Seven strictly correlated electrons in a dome-shaped cloud with a Gaussian core

In continuous three-dimensional space, seven electrons have a density ρ that is the sum of a part ∝ exp(−r²), holding 1.5, and a part ∝ √(1 − r²/36) for r < 6, holding 5.5. Pairs at distance d repel with w = 1/d. V is the least mean repulsion of any plan, a joint distribution of the 7 positions with density ρ.

Bounds on V and on integrals are rounded outwards (lower ones down, upper ones up), and percentages come from the printed numbers unless stated otherwise. The tangent's constant term is rounded down.

For a closed-form bound, project each position stereographically to a unit vector X in four dimensions, with r = 3 on the equator. Then 1/d = cc′/|X − X′| for c² = 6/(9 + r²). By its tangent in |X − X′|² near 1.55², 1/|X − X′| is at least 0.6991 + 0.2685 X·X′. The pair sums are squares of Σc and ΣcX less self-terms, and a mean square is at least the squared mean. With ∫ρc ≥ 3.862, ∫ρc² ≤ 2.268 and |∫ρcX| ≥ 0.37, this gives V ≥ ½[0.6991(3.862² − 2.268) + 0.2685(0.37² − 2.268)] ≥ 4.13.

Upper bounds. The mean number N(r) within r is 1, 2, … at r = 1.23, 2.33, 3.38, 4.09, 4.68, 5.24. Cut ρ into 1400 thin shells of equal weight, deal them into 200 equally likely configurations, optimize each one's angles and rotate it at random. Placing electrons at N(r) = t, 1 + t, 2 + t, … for 0 < t < 1 gives V ≤ 4.2616, the zigzag t, 2 − t, 2 + t, 4 − t, 4 + t, … gives 4.2253, and annealing the deal gives 4.2241 (3 s).

Lower bounds. Suppose w ≥ g = u(r) + u(r′) + Σ_{l≤L} K_l(r, r′) P_l(cos θ) at all radii and mutual angles θ, where each kernel K_l is positive semidefinite. Summed over all pairs and self-pairs, its term is a sum of squared multipole moments, which average at least those of ρ (zero for l > 0). So V ≥ 6∫ρu + ½∬ρρK₀ − ½Σ∫ρK_l(r, r). A semidefinite program finds g in 18 radial splines, and interval arithmetic checks it everywhere, lowering it slightly where needed. Gaps to the best plan are relative to its repulsion:
L | unknowns | V ≥ | gap | time | g at r = r′ = 3.8
0 | 171 | 3.4401 | 19% | 3 s | 0.132
1 | 342 | 4.1552 | 1.6% | 4 s | 0.183 + 0.067 cos θ
2 | 513 | 4.2173 | 0.16% | 5 s | 0.198 + 0.089 cos θ + 0.023 P₂
3 | 684 | 4.2180 | 0.14% | 5 s | 0.198 + 0.091 cos θ + 0.024 P₂
4 | 855 | no gain | 0.14% | 7 s | 0.198 + 0.091 cos θ + 0.024 P₂
Terms of g under 0.0005 in size are left out.

So 4.2180 ≤ V ≤ 4.2241. What follows is uncertified. In the best plan, multipole fluctuations account for 20% of the unrounded gap (l = 1), 19% (l = 2) and 11% (l = 3). The rest is any other l, w − g on the plan's pairs, and discretization.

The bound's derivative approximates the Kantorovich potential v = δV/δρ; a trap −v would balance the repulsion. The last three columns are averages over the best plan, for an electron at r and for the count within r:
r | N(r) | ρ | v − v(5.8) | r² × outward force | distance to nearest neighbour | count's variance
0.59 | 0.20 | 0.20 | 1.06 | 0.06 | 2.7 | 0.16
0.94 | 0.60 | 0.12 | 0.996 | 0.19 | 2.4 | 0.24
1.4 | 1.21 | 0.048 | 0.886 | 0.51 | 2.4 | 0.17
2.2 | 1.91 | 0.012 | 0.676 | 1.27 | 2.7 | 0.35
3 | 2.57 | 0.0090 | 0.480 | 2.08 | 3.3 | 0.28
3.5 | 3.15 | 0.0084 | 0.372 | 2.54 | 3.7 | 0.54
4 | 3.86 | 0.0077 | 0.274 | 2.95 | 4.1 | 0.50
4.4 | 4.51 | 0.0070 | 0.204 | 3.24 | 4.4 | 0.75
4.7 | 5.04 | 0.0064 | 0.155 | 3.45 | 4.6 | 0.49
5.1 | 5.76 | 0.0054 | 0.0953 | 3.71 | 4.9 | 0.27
5.5 | 6.43 | 0.0041 | 0.0397 | 3.98 | 4.8 | 0.30
5.8 | 6.85 | 0.0026 | 0 | 4.19 | 4.8 | 0.13

How closely the rounded series for g follow w at r = r′ = 3.8 (rounded and not yet lowered, they can slightly exceed it):
θ | w | L = 1 | L = 2 | L = 4
15° | 1.008 | 0.248 | 0.305 | 0.307
30° | 0.508 | 0.241 | 0.289 | 0.292
45° | 0.344 | 0.230 | 0.267 | 0.268
60° | 0.263 | 0.217 | 0.240 | 0.241
75° | 0.216 | 0.200 | 0.212 | 0.212
90° | 0.186 | 0.183 | 0.187 | 0.186
105° | 0.166 | 0.166 | 0.166 | 0.165
120° | 0.152 | 0.150 | 0.151 | 0.150
150° | 0.136 | 0.125 | 0.135 | 0.134
180° | 0.132 | 0.116 | 0.132 | 0.131

Each program's dual is a relaxed pair distribution. In any plan 7 + 2⟨Σ_{i<j} P_l(cos θ)⟩ is a mean square, but these distributions need to keep it nonnegative only for l ≤ L:
l | L = 1 | L = 2 | L = 4 | plan
1 | 0.3 | 0.2 | 0.3 | 0.6
2 | −9 | 1.2 | 1.3 | 0.8
3 | 14 | −1.0 | 1.2 | 2.6
4 | 15 | 21 | 21 | 21
5 | 0.6 | −0.4 | 0.5 | 1.6
6 | 3 | 9 | 8 | 6

Some of the plan's configurations, as radii and angles from the outermost, with their repulsion before rounding:
5.3 at 0°, 5.2 at 97°, 3.8 at 90°, 3.4 at 172°, 3.0 at 86°, 2.3 at 80°, 0.46 at 79°: repulsion 4.27
5.3 at 0°, 5.0 at 98°, 4.7 at 95°, 3.6 at 93°, 2.8 at 86°, 1.9 at 175°, 0.70 at 29°: repulsion 4.23
5.5 at 0°, 4.8 at 98°, 4.5 at 99°, 3.9 at 96°, 2.9 at 88°, 1.6 at 175°, 0.86 at 21°: repulsion 4.22
5.8 at 0°, 4.3 at 99°, 4.2 at 99°, 3.8 at 96°, 3.7 at 95°, 1.3 at 178°, 1.0 at 6°: repulsion 4.23
5.7 at 0°, 5.4 at 106°, 4.5 at 100°, 4.4 at 100°, 2.1 at 76°, 1.6 at 177°, 1.2 at 44°: repulsion 4.18